The second Pᵉ level of three bosons on a centre of charge 14, from its neighbours in Z

Three identical spinless bosons of unit mass and charge −1 move around a fixed charge Z = 14. In the continuum and in atomic units, H = Σᵢ(pᵢ²/2 − 14/rᵢ) + Σᵢ<ⱼ 1/rᵢⱼ. The sector Pᵉ has L = 1 and even parity, with multiplets at E₁ ≤ E₂ ≤ …. Separate calculations give lower bounds on Y = E₁ + E₂ for two other values of the attracting charge Z, and for each two orthonormal trial states whose sums have kinetic energy at most T, ⟨Σ1/rᵢ⟩ at least A and repulsion at most B:
Z | Y ≥ | T | A | B
10 | −125.96967 | 125.96824 | 25.90792 | 7.14275
18 | −418.78812 | 418.78504 | 47.29640 | 13.76499
For Z = 14 it's also known that −127.37030 ≤ E₁ ≤ −127.33513.
What do these prove about E₂ at Z = 14, with no new integrals?

Bounds are rounded outwards (lower ones down, upper ones up), with square roots rounded up and Y/Z² down. Gaps come from the printed bounds.

E₂ isn't a minimum over states, but by Ky Fan's principle Y is a minimum over orthonormal pairs (in one component of each multiplet), so each row gives an upper bound T − 14A + B. Shrinking all lengths by s makes that s²T − s(14A − B), whose least value is −(14A − B)²/(4T).
From Z = 10: 14A − B = 355.56813, so Y ≤ −229.59989 as it stands, and Y ≤ −250.91383 at s ≈ 1.4113.
From Z = 18: 14A − B = 648.38461, so Y ≤ −229.59957 as it stands, and Y ≤ −250.96562 at s ≈ 0.7741.

Without repulsion the sector begins with 1s2p3p at −133.38889; 1s2p4p at −128.625, so Y ≥ −(385/288)Z² ≥ −262.01389. Gaps below are measured from −250.96562, relative to the 11.04827 between these two.

1. In lengths 1/Z, H/Z² has a unit attracting charge and a positive repulsion of strength 1/Z. So Y/Z² can only rise as Z falls, and Y ≥ (7/9)² × (−418.78812) ≥ −253.34097, a gap of 21%.
2. A minimum of linear functions of Z is concave, and lies above its chords. As 14 = (1/2)·10 + (1/2)·18, Y ≥ (1/2)(−125.96967) + (1/2)(−418.78812) ≥ −272.37890, a gap of 194%. Even −(385/288)Z² alone would lose (385/288) × 4 × 4 = 21.4 to this chord, against the 21.4 lost here.
3. Likewise Y/Z² is concave in 1/Z. As 1/14 = (5/14)/10 + (9/14)/18, Y ≥ 196[(5/14)(−1.25969670) + (9/14)(−1.29255593)] ≥ −251.04082, a gap of 0.68%.
4. By the dilation above, √(−Y) is a maximum of the linear functions (ZA − B)/(2√T), so it's convex in Z. Then √(−Y) ≤ (1/2) × 11.2236211 + (1/2) × 20.4643134, and Y ≥ −251.03130, a gap of 0.59%.
5. Its slope never exceeds the limit √(385/288), so Z = 10 alone gives √(−Y) ≤ 11.2236211 + 4 × 1.1562031, and Y ≥ −251.17285, a gap of 1.9%.

Thus −251.03130 ≤ Y ≤ −250.96562, by step 4. Subtracting the opposite bounds on E₁ gives −123.69617 ≤ E₂ ≤ −123.59532, and E₂ − E₁ ≥ 3.63896. Uncertified, an interpolation of separate variational energies at Z = 4, 6, 10 and 18 gives Y ≈ −250.98825, and step 4 with those energies as inputs gives −251.02921. So of the gap of 0.06568, about 0.02263 is in the borrowed trial states, 0.04096 in the chord and 0.00209 in the given lower bounds.